Ising model on the simple cubic lattice, with J₁, J₂, J₄, J₅ and h

The infinite simple cubic lattice consists of the integer points (x, y, z), with metric R² = x² + y² + z². Each site has a spin σ = ±1, and H = Σ J σᵢσⱼ − Σ h σᵢ, counting each pair once, with couplings labelled by symmetry class.

class | R² | example | pairs per site
1 | 1 | (0,0,0) to (1,0,0) | 3
2 | 2 | (0,0,0) to (1,1,0) | 6
4 | 4 | (0,0,0) to (2,0,0) | 3
5 | 5 | (0,0,0) to (2,1,0) | 12

Bound the ground-state energy per site, E₀, for (J₁, J₂, J₄, J₅, h) = (3, 1, 1, −1, 16), (8, 1, 2, 1, 56) and (4, 2, 2, 3, 107).

With spatial averages M = ⟨σ⟩ and C = ⟨σᵢσⱼ⟩, the energy per site is E = 3J₁C₁ + 6J₂C₂ + 3J₄C₄ + 12J₅C₅ − hM. An inequality that holds in every state of a small cluster can be averaged over all the cluster's symmetry images. That makes it a linear constraint on these moments in any configuration, periodic or not. Below, a, b, c, … are the values on a cluster's sites, in order, and brackets give the classes of their pairs. Each step adds a constraint that the last optimum violates, and minimizes E again. The steps were picked from a wider search, with the final certificate known.

For (3, 1, 1, −1, 16), E = −16M + 9C₁ + 6C₂ + 3C₄ − 12C₅. Term by term, E ≥ −46 at the moments (M, C₁, C₂, C₄, C₅) = (1, −1, −1, −1, 1).
On the pair a (0,0,0), b (1,0,0) [in class 1], L₁ = ⟨(1−a)(1−b)⟩ = 1 − 2M + C₁ ≥ 0. It was −2 at the last optimum; now linear programming gives E ≥ −30 at (0, −1, −1, −1, 1).
On the triangle a (0,0,0), b (2,1,0), c (1,2,0) [bc in class 2; ab, ac in 5], ⟨(b+c−a)²⟩ = 3 + 2C₂ − 4C₅ ≥ 1, as the sum is odd, so L₂ = 1 + C₂ − 2C₅ ≥ 0. It was −2; now E ≥ −18 at (0, −1, −1, −1, 0).
On (0,0,0), (1,0,0), (2,0,0) [ab, bc in 1; ac in 4], (a+b+c)² ≥ 1 gives L₃ = 1 + 2C₁ + C₄ ≥ 0. It was −2; now E ≥ −17 at (1/2, 0, −1, −1, 0).
On (0,0,0), (2,0,0) [in class 4], L₄ = ⟨(1−a)(1−b)⟩ = 1 − 2M + C₄ ≥ 0. It was −1; now E ≥ −46/3 at (1/3, −1/3, −1, −1/3, 0).
On a (0,−1,0), b (−1,0,0), c (1,0,0), d (0,1,0), e (0,0,2) [ab, ac, bd, cd in 2; ad, bc in 4; ae, be, ce, de in 5], ⟨(a+b+c+d−2e−1)²⟩ = 9 − 4M + 8C₂ + 4C₄ − 16C₅ ≥ 1, so L₅ = 2 − M + 2C₂ + C₄ − 4C₅ ≥ 0. It was −2/3; now E ≥ −14 at (1/5, −3/5, −1, 1/5, 0).
On the centred square a (0,−1,0), b (−1,0,0), c (0,0,0), d (1,0,0), e (0,1,0) [ac, bc, cd, ce in 1; ab, ad, be, de in 2; ae, bd in 4], ⟨(a+b+c+d+e−2)²⟩ = 9 − 20M + 8C₁ + 8C₂ + 4C₄ ≥ 1, so L₆ = 2 − 5M + 2C₁ + 2C₂ + C₄ ≥ 0. It was −2, but (1/5, −3/5, 0, 1/5, 1/2) still reaches −14.
On a (−1,−1,0), b (0,0,0), c (1,0,0), d (0,1,0) [bc, bd in 1; ab, cd in 2; ac, ad in 5], ⟨(b+c+d−a−1)²⟩ = 5 − 4M + 4C₁ − 4C₅ ≥ 1, so L₇ = 1 − M + C₁ − C₅ ≥ 0. It was −3/10; now E ≥ −25/2 at (1/2, 0, 0, 1/2, 1/2).
The certificate is E + 25/2 = (3/2)L₁ + (7/4)L₅ + (5/4)L₆ + 5L₇, in which no term is negative. From above, a search of periodic cells suggests σ = −1 only at (0,0,0), (2,1,0), (1,2,0), (1,0,1), (3,1,1), (0,2,1), (1,1,2), (0,1,3), with periods (2,2,2), (2,−2,2), (−2,2,2) (32-site cell). Per cell 48 of 96, 72 of 192, 48 of 96 and 96 of 384 pairs are antiparallel, and the moments are (1/2, 0, 1/4, 0, 1/2), so E₀ = −25/2.
Relative to the ordering energy (a uniformly random configuration’s energy minus this one’s), 25/2, the gap went 268%, 140%, 44%, 36%, 23%, 12%, 12%, 0, and dropping one constraint reopens it to 4.0% (L₁), 7.1% (L₅), 12% (L₆) or 12% (L₇). The simpler choice of σ = −1 only where x + y − z ≡ 0 mod 3 (3-site cell) has moments (1/3, −1/3, 1/3, −1/3, 1/3), so the certificate's nonzero term is L₅ = 2/3, and it lies (7/4)·(2/3) = 7/6 above the lower bound.

For (8, 1, 2, 1, 56), E = −56M + 24C₁ + 6C₂ + 6C₄ + 12C₅. With L₁ to L₇, E ≥ −116/3 at (1/3, −1/3, 1/3, −1/3, −1).
On (0,0,0), (2,1,0) [in class 5], L₈ = ⟨(1−a)(1−b)⟩ = 1 − 2M + C₅ ≥ 0. It was −2/3; now E ≥ −33 at (0, −1, −1/2, 1, −1).
On the sites of L₂, (a+b+c)² ≥ 1 gives L₉ = 1 + C₂ + 2C₅ ≥ 0. It was −3/2; now E ≥ −408/13 at (3/13, −7/13, 1/13, 1/13, −7/13).
On a (−1,0,0), b (0,0,0), c (1,0,0), d (0,2,0) [ab, bc in 1; ac, bd in 4; ad, cd in 5], ⟨(a+b+c+d−1)²⟩ = 5 − 8M + 4C₁ + 4C₄ + 4C₅ ≥ 1, so L₁₀ = 1 − 2M + C₁ + C₄ + C₅ ≥ 0. It was −6/13; now E ≥ −324/11 at (3/11, −5/11, −1/11, 5/11, −5/11).
On a (0,0,−1), b (0,−1,0), c (0,0,0), d (1,0,0), e (2,0,0), f (0,1,0), g (0,0,1), add these lines, whose means follow the arrows:
  −4(a + b + d + f + g) − 9(c + e) → −38M
  3(ac + bc + cd + cf + cg + de) → 18C₁
  ab + ad + af + bd + bg + df + dg + fg → 8C₂
  6ce + ag + bf → 8C₄
  3(ae + be + ef + eg) → 12C₅
Over 2⁷ states the least sum is −16, so L₁₁ = 8 − 19M + 9C₁ + 4C₂ + 4C₄ + 6C₅ ≥ 0. It was −28/11; now E ≥ −438/17 at (9/17, 1/17, 4/17, 1/17, 1/17).
On a (0,−1,0), b (1,−1,0), c (−1,0,0), d (0,0,0), e (1,0,0), f (2,0,0), g (0,1,0), k (1,1,0), add:
  −3(d + e) − 4(c + f) − 5(a + b + g + k) → −34M
  2(ab + gk) + ad + be + cd + de + dg + ef + ek → 11C₁
  ac + ae + bd + bf + cg + dk + eg + fk → 8C₂
  2(ag + bk) + ce + df → 6C₄
  2(af + ak + bc + bg + ck + fg) → 12C₅
Over 2⁸ states the least sum is −13, so L₁₂ = 13 − 34M + 11C₁ + 8C₂ + 6C₄ + 12C₅ ≥ 0. It was −24/17; now E ≥ −77/3 at (1/3, −1/3, 1/2, 1/3, −1/3).
The certificate is E + 77/3 = (131/12)L₁ + (17/6)L₈ + (1/6)L₁₀ + (4/3)L₁₁ + (1/12)L₁₂. Take σ = −1 only where 3x + 5y − z ≡ 0, 2, 4, 8 mod 12 (12-site cell). Per cell 24 of 36, 18 of 72, 12 of 36 and 96 of 144 pairs are antiparallel, which matches the optimum, so E₀ = −77/3.
Relative to the ordering energy, 77/3, the gap went 51%, 29%, 22%, 15%, 0.38%, 0, and dropping one constraint reopens it to 25% (L₁), 3.9% (L₈), 0.19% (L₁₀), 3.2% (L₁₁) or 0.38% (L₁₂). As C₁ = −1/3 − (2/3)L₁ + (2/3)L₈ − (2/3)L₁₀ + (2/3)L₁₁ − (1/3)L₁₂, any configuration within ε of E₀ has −1/3 − 4ε ≤ C₁ ≤ −1/3 + (1/2)ε.

For (4, 2, 2, 3, 107), E = −107M + 12C₁ + 12C₂ + 6C₄ + 36C₅. With L₁ to L₁₂, E ≥ −207/4 at (3/4, 1/2, 0, 3/4, 1/2).
On (0,0,0), (1,1,0) [in class 2], L₁₃ = ⟨(1−a)(1−b)⟩ = 1 − 2M + C₂ ≥ 0. It was −1/2; now E ≥ −51 at (3/5, 1/5, 1/5, 1/5, 1/5).
On a (0,−1,0), b (1,−1,0), c (−1,0,0), d (0,0,0), e (1,0,0), f (2,0,0), g (−1,1,0), k (0,1,0), l (1,1,0), m (2,1,0), o (0,2,0), p (1,2,0), add:
  −6(a + b + c + f + g + m + o + p) − 10(d + e + k + l) → −88M
  2(de + dk + el + kl) + ab + ad + be + cd + cg + ef + fm + gk + ko + lm + lp + op → 20C₁
  2(dl + ek) + ac + ae + bd + bf + ck + dg + em + fl + go + kp + lo + mp → 16C₂
  ak + bl + ce + df + do + ep + gl + km → 8C₄
  af + ag + al + bc + bk + bm + cl + co + dm + dp + eg + eo + fk + fp + gp + mo → 16C₅
Over 2¹² states the least sum is −36, so L₁₄ = 9 − 22M + 5C₁ + 4C₂ + 2C₄ + 4C₅ ≥ 0. It was −6/5; now E ≥ −2733/56 at (27/56, 11/28, −1/28, −1/28, −1/28).
On a (0,0,−1), b (1,0,−1), c (0,1,−1), d (0,0,0), e (2,0,0), f (1,1,0), g (2,1,0), k (0,2,0), l (1,2,0), m (0,0,1), o (1,0,1), p (0,1,1), add:
  −8(f + g + l) − 9(b + c + e + k + o + p) − 12(a + m) − 14d → −116M
  2(ab + ac + ad + dm + fg + fl + mo + mp) → 16C₁
  2(bd + be + cd + ck + df + do + dp + eo + gl + kp) + bf + cf + ef + fk + fo + fp → 26C₂
  2(am + bo + cp + de + dk) → 10C₄
  2(ae + ak + ao + ap + bl + bm + cg + cm + dg + dl + el + em + gk + gp + km + lo) → 32C₅
Over 2¹² states the least sum is −48, so L₁₅ = 24 − 58M + 8C₁ + 13C₂ + 5C₄ + 16C₅ ≥ 0. It was −57/28; now E ≥ −6343/132 at (65/132, 1/6, 3/11, −1/66, −1/66).
On the sites of L₁₄, add:
  −15(a + b + c + f + g + m + o + p) − 16(d + e + k + l) → −184M
  3(ab + cg + fm + op) + 2(de + dk + el + kl) + ad + be + cd + ef + gk + ko + lm + lp → 28C₁
  3(ac + bf + go + mp) + 2(ae + bd + ck + dg + dl + ek + em + fl + kp + lo) → 32C₂
  3(ak + bl + ce + df + do + ep + gl + km) → 24C₄
  3(af + ag + al + bc + bk + bm + cl + co + dm + dp + eg + eo + fk + fp + gp + mo) → 48C₅
Over 2¹² states the least sum is −76, so L₁₆ = 19 − 46M + 7C₁ + 8C₂ + 6C₄ + 12C₅ ≥ 0. It was −19/33; now E ≥ −3547/74 at (35/74, 3/37, 15/74, 15/74, −2/37).
On a cluster of 18 sites, optimized weights (not listed), checked on all 2¹⁸ states, give L₁₇ = 71 − 166M + 20C₁ + 24C₂ + 14C₄ + 61C₅ ≥ 0. It was −55/37; now E ≥ −3019/63 at (5/9, 17/63, 5/21, 5/21, 1/9).
The certificate is E + 3019/63 = (397/18)L₈ + (1237/756)L₁₄ + (53/189)L₁₅ + (17/84)L₁₆ + (1/126)L₁₇. Take σ = −1 only at (0,0,0), with periods (1,1,1), (1,−1,1), (−1,1,1) (4-site cell). Per cell 6 of 12, 12 of 24, 0 of 12 and 24 of 48 pairs are antiparallel, and the moments are (1/2, 0, 0, 1, 0), so −3019/63 ≤ E₀ ≤ −95/2. The gap, (17/84)·2 + (1/126)·2 = 53/126, comes from L₁₆ = 2 and L₁₇ = 2. The search did not close it.
Relative to the ordering energy, 95/2, the gap went 8.9%, 7.4%, 2.7%, 1.2%, 0.91%, 0.89%, and dropping one constraint widens it to 16% (L₈), 2.3% (L₁₄), 1.2% (L₁₅), 0.99% (L₁₆) or 0.91% (L₁₇). The simpler choice of σ = +1 everywhere has moments (1, 1, 1, 1, 1), so the certificate's nonzero terms are L₁₄ = 2, L₁₅ = 8, L₁₆ = 6 and L₁₇ = 24, and it lies (1237/756)·2 + (53/189)·8 + (17/84)·6 + (1/126)·24 = 436/63 above the lower bound.

The searches whose results were kept took 7 s.